When does the well r²/(1 + r)¹⁰ first bind in the s wave? Pointwise and averaged bounds

Take H = −∇² − g v(r) (ħ = 1, mass ½) in the continuum in three dimensions, with v(r) = r²/(1 + r)¹⁰. Bound states with ℓ = 0 appear at g = g₁, g₂, …. Write the radial function at zero energy as f/r, and bound g₁ by iterating from f₀ = 1. Compare the start 1 − 1/(1 + r)³, and the case of v multiplied by 1/(1 + r)².

Bounds are rounded outwards (lower ones down, upper ones up), and Temple's parameter ρ is rounded down. Errors and gaps come from the printed numbers.

Let h = Gf be the bounded solution of −h″ = v f with h(0) = 0. G has a positive kernel and eigenvalues 1/gⱼ, so g₁ lies between the extremes of f/Gf for any positive f (Collatz–Wielandt). Put fₙ₊₁ = Gfₙ and y = 1 + r.

v f₀ = 1/y⁸ − 2/y⁹ + 1/y¹⁰
f₁ = 1/504 − 1/(42y⁶) + 1/(28y⁷) − 1/(72y⁸)
f₀/f₁ has its minimum 1/(1/504) = 504 at r = ∞, and diverges at r = 0.
v f₁ = 1/(504y⁸) − 1/(252y⁹) + 1/(504y¹⁰) − 1/(42y¹⁴) + 1/(12y¹⁵) − 55/(504y¹⁶) + 4/(63y¹⁷) − 1/(72y¹⁸)
f₂ = 1697/561375360 − 1/(21168y⁶) + 1/(14112y⁷) − 1/(36288y⁸) + 1/(6552y¹²) − 1/(2184y¹³) + 11/(21168y¹⁴) − 1/(3780y¹⁵) + 1/(19584y¹⁶)
f₁/f₂ has its minimum (1/504)/(1697/561375360) = 1113840/1697 ≈ 656.36 at r = ∞, and has its maximum, from the slopes, (1/252)/(137/28068768) = 111384/137 ≈ 813.02 at r = 0. Then f₃ and f₄ are found in the same way, but not written out.

G is symmetric, so aᵢ₊ⱼ = ∫₀^∞ v fᵢ fⱼ dr depends only on i + j, and each aₖ/aₖ₊₁ is a Rayleigh quotient above g₁.
a₀ = 1/7 − 1/4 + 1/9 = 1/252 ≈ 0.003968254
a₁ = 1/3528 − 1/2016 + 1/4536 − 1/546 + 1/168 − 11/1512 + 1/252 − 1/1224 = 137/28068768 ≈ 4.880870×10⁻⁶, a₀/a₁ = 111384/137 ≈ 813.0219
a₂ ≈ 6.8417615×10⁻⁹, a₁/a₂ ≈ 713.3937
a₃ ≈ 9.7357984×10⁻¹², a₂/a₃ ≈ 702.7427
a₄ ≈ 1.3885535×10⁻¹⁴, a₃/a₄ ≈ 701.1468

Temple's inequality needs a number ρ ≤ g₂. Here Tr G = ∫ r v dr = 1/504 ≈ 0.0019841, so g₁ ≤ a₁/a₂ ≤ 713.4 gives g₂ ≥ 1/(1/504 − 1/713.4) ≥ 1717. With ρ = 1717, g₁ ≥ (ρaₖ₊₁ − aₖ)/(ρaₖ₊₂ − aₖ₊₁) if the numerator is positive, and k = 0 gives about 0.00441220/(6.86643×10⁻⁶). The row for fₙ gives the extremes of fₙ₋₁/fₙ, and then Temple's lower and Rayleigh's upper bound from the unrounded moments up to a₂ₙ, each pair with its relative gap.

iterate | least ratio | greatest | gap/g₁ | Temple | Rayleigh | gap/g₁
f₁ | 504 | none | open | 642 | 714 | 10%
f₂ | 656 | 814 | 23% | 700.04 | 701.15 | 0.16%
f₃ | 692.1 | 714 | 3.1% | 700.812 | 700.8430 | 0.0044%
f₄ | 699.2 | 702.8 | 0.51% | 700.83346 | 700.83433 | 0.00012%

A validated node count gives 700.834070 < g₁ < 700.834071, and g₂ ≈ 4115. Measured from the middle of that interval, the last step divided the least ratio's error by 5.3 and Rayleigh's by 34. Knowing g₂ ≥ 4114 would raise Temple's bound at f₂ to 700.818, and cut its error from 0.11% to 0.0023%.

Starting instead from f₀ = 1 − 1/(1 + r)³:
v f₀ = 1/y⁸ − 2/y⁹ + 1/y¹⁰ − 1/y¹¹ + 2/y¹² − 1/y¹³
f₁ = 41/27720 − 1/(42y⁶) + 1/(28y⁷) − 1/(72y⁸) + 1/(90y⁹) − 1/(55y¹⁰) + 1/(132y¹¹)
f₀/f₁ has an interior minimum just above 651 at r ≈ 1.2, and has its maximum, from the slopes, 3/(17/6930) = 20790/17 ≈ 1222.9 at r = 0. Then f₂ is found in the same way, but not written out.
a₀ = 1/7 − 1/4 + 1/9 − 1/5 + 4/11 − 1/6 + 1/13 − 1/7 + 1/15 = 43/25740 ≈ 0.001670552
a₁ ≈ 2.3615704×10⁻⁶, a₀/a₁ ≈ 707.3902
a₂ ≈ 3.3652258×10⁻⁹, a₁/a₂ ≈ 701.7569
So a₁/a₂ gives g₁ ≤ 701.76, an error of 0.13% instead of 1.9%, and f₁/f₂ lies between 688 and 727, a gap of 5.6% instead of 23%.

For v multiplied by 1/(1 + r)², from f₀ = 1:
v f₀ = 1/y¹⁰ − 2/y¹¹ + 1/y¹²
f₁ = 1/1320 − 1/(72y⁸) + 1/(45y⁹) − 1/(110y¹⁰)
f₀/f₁ has its minimum 1/(1/1320) = 1320 at r = ∞, and diverges at r = 0. Then f₂ is found in the same way, but not written out.
a₀ = 1/9 − 1/5 + 1/11 = 1/495 ≈ 0.002020202
a₁ = 1/11880 − 1/6600 + 1/14520 − 1/1224 + 1/360 − 89/25080 + 1/495 − 1/2310 = 359/369334350 ≈ 9.720190×10⁻⁷, a₀/a₁ = 746130/359 ≈ 2078.357
a₂ ≈ 5.292720×10⁻¹⁰, a₁/a₂ = 958540770/521933 ≈ 1836.521
a₃ ≈ 2.921536×10⁻¹³, a₂/a₃ ≈ 1811.622
a₄ ≈ 1.615854×10⁻¹⁶, a₃/a₄ ≈ 1808.045
Tr G = 1/1320 ≈ 0.00075758 and g₁ ≤ a₁/a₂ ≤ 1837 allow ρ = 4690. Temple's quotient at f₂ is about (8.40929×10⁻¹⁰)/(4.65682×10⁻¹³), so the moments give 1805.8 ≤ g₁ ≤ 1808.05, while f₁/f₂ lies between 1702 and 2079. These gaps are 0.12% and 21% of the node count's g₁ ≈ 1807.